Is there a complete gap above band 1 of a simple cubic lattice with space group P4̄3m?

An atom in the infinite continuum has H = −∇² + V with

V = −1.5 (cos x + cos y + cos z) + 1.5 (sin 2x sin y sin z + cyclic).

Lengths are in units of a/2π and energies of (2πħ/a)²/2m, for a cube of side a. Reciprocal vectors G = (h, j, l) have integer entries, and |G|² = h² + j² + l². Bound Δ = min E₂(k) − max E₁(k), over the whole Brillouin zone of the primitive cell. “+ cyclic” adds the two images, under x → y → z → x, of all the terms before it in its sum.

Bounds are rounded outwards (lower ones down, upper ones up), and squared distances are rounded up. Percentages and bounds on Δ come from the printed numbers, unless marked “before rounding” or “by slope”.

Term by term V ≥ −(1.5×3 + 1.5×3) = −9, and subdividing the cell proves V ≥ v = −5.5. Treated as separate oscillators (uncertified), the wells give Δ ≈ 1.7.

well at (in units of π) | per primitive cell | V | curvatures κ | quanta √(2κ) | lowest level
(0.28, 0.28, 1.72) | 4 | −5.49 | 5.97, 6.26, 6.26 | 3.46, 3.54, 3.54 | −0.22
(0, 0, 0) | 1 | −4.50 | 1.50, 1.50, 1.50 | 1.73, 1.73, 1.73 | −1.91
(0.61, 0.61, 0.61) | 4 | −1.02 | 3.23, 3.23, 7.32 | 2.54, 2.54, 3.83 | 3.44

Symmetry and time reversal leave 1/48 of the zone, a tetrahedron with corners Γ = (0, 0, 0), X = (1/2, 0, 0), M = (1/2, 1/2, 0) and R = (1/2, 1/2, 1/2), where |k|² ≤ 3/4. Plane waves up to a cutoff give upper bounds. On the rest H(k) ≥ d(G) = (|G| − |k|max)² − 5.5. If every d exceeds −0.9, subtracting Σ V|G⟩⟨G|V/(d + 0.9) over them (Schur) gives a lower matrix, whose levels below −0.9 are lower bounds at every k. Where a coarse search puts the edges, the two matrices give:

G² up to | waves | least d | E₁ at R | E₂ at X
3 | 27 | (√4 − 0.866)² − 5.5 ≈ −4.2 | ≤ −1.84, no lower bound | ≤ −0.57, no lower bound
6 | 81 | (√8 − 0.866)² − 5.5 ≈ −1.6 | ≤ −2.15, no lower bound | ≤ −0.99, no lower bound
10 | 147 | (√11 − 0.866)² − 5.5 ≈ 0.5 | [−2.41, −2.21] | [−1.28, −1.06]
16 | 257 | (√17 − 0.866)² − 5.5 ≈ 5.1 | [−2.261, −2.244] | [−1.108, −1.091]
22 | 461 | (√24 − 0.866)² − 5.5 ≈ 10.8 | [−2.25217, −2.25140] | [−1.09853, −1.09771]

With 461 waves, the symmetry points and corners show that Δ ≤ −1.09 + 2.26 = 1.17:

k | levels for V = 0 | E₁ | E₂
Γ | 0, 1 (×6) | [−2.29, −2.28] | [−0.99, −0.98]
X | 1/4 (×2) | [−2.28, −2.27] | [−1.10, −1.09]
M | 1/2 (×4) | [−2.27, −2.26] | [−1.10, −1.09]
R | 3/4 (×8) | [−2.26, −2.25] | [−1.09, −1.08]

In between, use that H(k) − |k|² is affine in k. Cut the domain into eight cells and freeze the lowest state of each centre. Its energy is at least E₁ and convex in k, so the corners prove E₁ ≤ −2.19:

corners (worst 6 cells) | top Ritz value there
(1/4, 1/4, 1/4), (1/2, 1/4, 1/4), (1/2, 1/2, 1/4), R | −2.21, −2.23, −2.23, −2.19
(1/4, 1/4, 0), (1/2, 1/4, 0), M, (1/4, 1/4, 1/4) | −2.25, −2.24, −2.20, −2.21
(1/4, 1/4, 1/4), (1/2, 1/4, 0), M, (1/2, 1/4, 1/4) | −2.21, −2.24, −2.20, −2.24
(1/4, 1/4, 1/4), (1/2, 1/4, 1/4), M, (1/2, 1/2, 1/4) | −2.21, −2.23, −2.20, −2.23
(1/4, 0, 0), X, (1/4, 1/4, 0), (1/4, 1/4, 1/4) | −2.25, −2.21, −2.25, −2.21
(1/4, 1/4, 0), X, (1/2, 1/4, 0), (1/4, 1/4, 1/4) | −2.25, −2.22, −2.24, −2.21

For E₂, cut the domain afresh, and in each cell add to the lower matrix a large multiple of the projector on the centre's lowest state. That has rank one, so the least eigenvalue μ is still at most E₂. For any point c, μ − |k − c|² is concave in k, so its least value at the corners bounds the whole cell. With rounded entries this gives E₂ ≥ −1.17:

corners (worst 6 cells) | μ there | c | squared distance to c | least difference
(1/4, 0, 0), X, (1/4, 1/4, 0), (1/4, 1/4, 1/4) | −1.06, −1.14, −1.07, −1.09 | (0.41, 0.09, 0.09) | 0.05, 0.03, 0.06, 0.08 | −1.17
(1/4, 1/4, 0), (1/2, 1/4, 0), M, (1/4, 1/4, 1/4) | −1.07, −1.12, −1.14, −1.09 | (0.41, 0.41, 0.09) | 0.06, 0.05, 0.03, 0.08 | −1.17
(1/4, 1/4, 1/4), (1/2, 1/4, 0), M, (1/2, 1/4, 1/4) | −1.09, −1.10, −1.14, −1.10 | (0.41, 0.41, 0.09) | 0.08, 0.05, 0.03, 0.06 | −1.17
(1/4, 1/4, 1/4), (1/2, 1/4, 1/4), (1/2, 1/2, 1/4), R | −1.10, −1.10, −1.11, −1.14 | (0.4, 0.4, 0.4) | 0.07, 0.06, 0.05, 0.03 | −1.17
(1/4, 1/4, 0), X, (1/2, 1/4, 0), (1/4, 1/4, 1/4) | −1.07, −1.12, −1.12, −1.09 | (0.4, 0.12, 0.09) | 0.05, 0.04, 0.04, 0.07 | −1.16
(1/4, 1/4, 1/4), (1/2, 1/4, 1/4), M, (1/2, 1/2, 1/4) | −1.10, −1.10, −1.12, −1.11 | (0.39, 0.39, 0.11) | 0.06, 0.06, 0.04, 0.05 | −1.16

Conversely, E₁ ≥ −2.25217 at R and E₂ ≤ −1.09771 at X, so Δ ≤ 1.15446. The slack is the distance to that, as a share of its size. Now bisect the worst cell repeatedly, each half keeping its parent's bound if that is better. Here the corner values and distances aren't rounded. For comparison, the last column uses only that √(E + 5.5) has slope at most 1 in k, with at least as many cells.

cells | max E₁ ≤ | min E₂ ≥ | Δ ≥ | slack | time | Δ ≥, by slope
1 + 1 | −2.02 | −1.40 | 0.62 | 46% | 0.9 s | −2.46
8 + 8 | −2.19 | −1.17 | 1.02 | 12% | 8.6 s | −0.66
40 + 40 | −2.241 | −1.114 | 1.127 | 2.4% | 37 s | 0.05
200 + 200 | −2.2512 | −1.0993 | 1.1519 | 0.22% | 170 s | 0.46

So 1.1519 ≤ Δ ≤ 1.15446, and the gap is complete. Before rounding, the cutoff's uncertainty in the two levels behind the upper bound makes up 65% of this interval. The cells that could still hold the edges are too spread out to locate them. The oscillator estimate is about 1.5 times the gap.

The same proof at other depths gives:

V scaled by | max E₁ | min E₂ | Δ
0.25 | [0.12, 0.13] | [0.27, 0.28] | [0.14, 0.16]
0.5 | [−0.61, −0.60] | [0.01, 0.02] | [0.61, 0.63]
0.75 | [−1.41, −1.40] | [−0.46, −0.45] | [0.94, 0.96]
1 | [−2.25217, −2.2512] | [−1.0993, −1.09771] | [1.1519, 1.15446]